Bounds on the spin states of a linear bridge between two t₂g² ions

The cluster has eight orbitals and eight electrons, with model parameters in eV:
- ions A and B: orbitals xz, yz and xy at ε = −1.2, with yz raised by 0.3; U = 5, J = 0.8
- ligand L: orbitals x and y at ε = −6; U = 3, J = 0.6
Each atom has Σ εᵢnᵢ + U Σ nᵢ↑nᵢ↓, plus Kanamori's (U − 5J/2)nᵢnⱼ − 2J Sᵢ·Sⱼ + J(c†ᵢ↑c†ᵢ↓cⱼ↓cⱼ↑ + h.c.) for each pair of its orbitals. The hopping −t Σσ (c†ᵢσ cⱼσ + h.c.) has t = 0.5 for A(xz)–L(x), A(yz)–L(y), B(xz)–L(x) and B(yz)–L(y).

E(S) is this finite model's lowest energy with total spin S, measured from −11.6 eV, the rounded minimum without hopping. Which spin is lowest, and how much of the Hilbert space does a proof need?

Bounds are rounded outwards (lower ones down, upper ones up, after a tiny safety margin that can shift even round values). Unless stated otherwise, differences and percentages come from the printed numbers, and those marked ≤ are rounded up.

Write n(s) for an atom with n electrons and spin s. The atomic multiplets used below are
- A and B: 1(1/2) at −1.2; 2(1) at 0.2 and 0.5; 2(0) at 1.8; 3(3/2) at 4.5; 3(1/2) at 6.846, 6.9 and 8.554; 4(1) at 15.1
- L: 2(1) at −10.8; 2(0) at −9.6; 3(1/2) at −12; 4(0) at −12

Sort the states of spin S into classes by the multiplet on each atom, merging classes that differ by a symmetry of the bond pattern. If a state's parts have lengths xₖ, then ⟨H⟩ ≥ Σ fₖxₖ² − 2Σ τₖₗxₖxₗ, where fₖ is class k's atomic energy and τₖₗ, for l < k, is the norm of the hopping between two classes. So this comparison matrix's lowest eigenvalue bounds E(S) from below. H also conserves the parity of the electron count in each of {A(xz), L(x), B(xz)}, {A(yz), L(y), B(yz)}, A(xy) and B(xy), so each parity sector can have its own matrix, and E(S) is at least the least of their bounds. Numerically a lowest state lies in (even, even, odd, odd) for S = 0, 1 and 2. There the matrix has 84 classes for S = 0, 100 classes for S = 1 and 50 classes for S = 2, of which the table lists the main ones.

class | A L B | f | τ to earlier rows, S = 0 | τ to earlier rows, S = 1 | τ to earlier rows, S = 2 | x² at the bound, S = 0 | true weight
1 | 2(1) 4(0) 2(1) | 0 | – | – | – | 0.950 | 0.951
2 | 2(1) 4(0) 2(1) | 0.6 | – | – | – | 0.00005 | <10⁻⁵
3 | 2(1) 4(0) 2(0) | 1.6 | no such state | – | no such state | – | –
4 | 3(3/2) 3(1/2) 2(1) | 4.3 | 0.816 to 1 | 0.816 to 1 | 0.816 to 1 | 0.032 | 0.032
5 | 3(1/2) 4(0) 1(1/2) | 5.246 | – | – | no such state | 0.0001 | 0.0001
6 | 3(3/2) 3(1/2) 2(0) | 5.9 | no such state | 0.577 to 3 | – | – | –
7 | 3(1/2) 3(1/2) 2(1) | 6.646 | 0.581 to 1, 0.612 to 5 | 0.581 to 1, 0.411 to 3, 0.612 to 5 | 0.581 to 1 | 0.008 | 0.007
8 | 3(1/2) 3(1/2) 2(1) | 6.7 | 0.577 to 1 | 0.577 to 1, 0.707 to 3 | 0.577 to 1 | 0.007 | 0.007
9 | 3(1/2) 3(1/2) 2(1) | 8.354 | 0.403 to 1 | 0.403 to 1, 0.285 to 3 | 0.403 to 1 | 0.002 | 0.002
10 | 3(3/2) 2(0) 3(3/2) | 11 | 0.500 to 4 | 0.500 to 4 | 0.500 to 4 | 0.00007 | 0.00006
11 | 3(3/2) 2(1) 3(1/2) | 12.146 | 0.411 to 4, 0.577 to 7 | 0.411 to 4, 0.356 to 6, 0.577 to 7 | 0.411 to 4, 0.356 to 6, 0.456 to 7 | 0.0001 | 0.0001
12 | 3(3/2) 2(0) 3(1/2) | 13.4 | no such state | 0.354 to 4, 0.354 to 6, 0.354 to 8 | 0.354 to 4, 0.354 to 6, 0.354 to 8 | – | –
13 | 4(1) 2(1) 2(1) | 16.1 | 0.289 to 4, 0.411 to 7, 0.408 to 8, 0.285 to 9 | 0.500 to 4, 0.503 to 7, 0.500 to 8, 0.349 to 9 | 0.500 to 4, 0.411 to 7, 0.408 to 8, 0.285 to 9 | 0.00007 | 0.00005
14 | 4(1) 2(0) 2(1) | 17.3 | 0.408 to 4, 0.291 to 7, 0.289 to 8, 0.201 to 9 | 0.408 to 4, 0.291 to 7, 0.289 to 8, 0.201 to 9 | 0.408 to 4, 0.291 to 7, 0.289 to 8, 0.201 to 9 | 0.00006 | 0.00003
the rest | … | … | … | … | … | 0.0003 | 0.0002

With their entries unrounded, the whole matrices' lowest eigenvalues are at least −0.27059, −0.28293 and −0.27204. Next, keep all states below a cut in f. Alone they give an upper bound. Keeping their coupling to the rest, whose own block is replaced by floors from its comparison matrix, gives a lower bound. For S = 0 the cuts keep 9, 9, 80, 326 and 584 of 1764 states. The last row is a verified diagonalization, and the others took 80 s in all.

method | E(0) | E(1) | E(2)
classes by charge alone | ≥ −0.46543 | ≥ −0.42431 | ≥ −0.36633
classes by multiplet | ≥ −0.38112 | ≥ −0.45077 | ≥ −0.40232
classes by multiplet and parity | ≥ −0.27059 | ≥ −0.28293 | ≥ −0.27204
cut at 1 eV | [−0.271, 0.001] | [−0.283, 0.001] | [−0.273, 0.001]
cut at 3 eV | [−0.271, 0.001] | [−0.283, 0.001] | [−0.273, 0.001]
cut at 6 eV | [−0.271, −0.149] | [−0.283, −0.149] | [−0.272, −0.149]
cut at 10 eV | [−0.26972, −0.26233] | [−0.27158, −0.26213] | [−0.26987, −0.26175]
cut at 16 eV | [−0.26893, −0.26576] | [−0.26876, −0.26550] | [−0.26792, −0.26498]
all states | [−0.268909, −0.268908] | [−0.268509, −0.268508] | [−0.267707, −0.267706]

For S = 0 the multiplet bound in the sector shown misses the last row's upper end by 0.001682 eV, or 0.63% of |E(0)|, which measures the gain from hopping. Making the true state's couplings between classes all negative accounts for 70% of the unrounded slack; that part is interference around loops of classes. Finer classes needn't help: for S = 1 and 2, splitting the charge classes by multiplet lowers the bound. The ground state is a singlet, as the same diagonalization puts the spins not shown at or above 4.161 eV, and the triplet is 0.399 to 0.401 meV higher. Given its upper bound, the rows down to the cut at 16 eV already exclude the other spins shown. Comparing the bounds by multiplet and parity with each other would wrongly favour S = 1. Successive intervals from S = 0 are in the ratio 1 : 2.01, where a Heisenberg coupling gives 1 : 2 and pure double exchange gives equal ones.

With every hopping scaled, the bound by multiplet and parity and a Lanczos vector give these brackets.

factor | E(0) | E(1) | E(2) | width/|E(0)|
0.25 | [−0.01718, −0.01716] | [−0.01722, −0.01716] | [−0.01718, −0.01715] | ≤0.12%
0.5 | [−0.06846, −0.06835] | [−0.06924, −0.06832] | [−0.06856, −0.06827] | 0.16%
1.5 | [−0.5991, −0.5901] | [−0.662, −0.588] | [−0.606, −0.584] | 1.5%
2 | [−1.050, −1.017] | [−1.251, −1.012] | [−1.070, −1.001] | 3.2%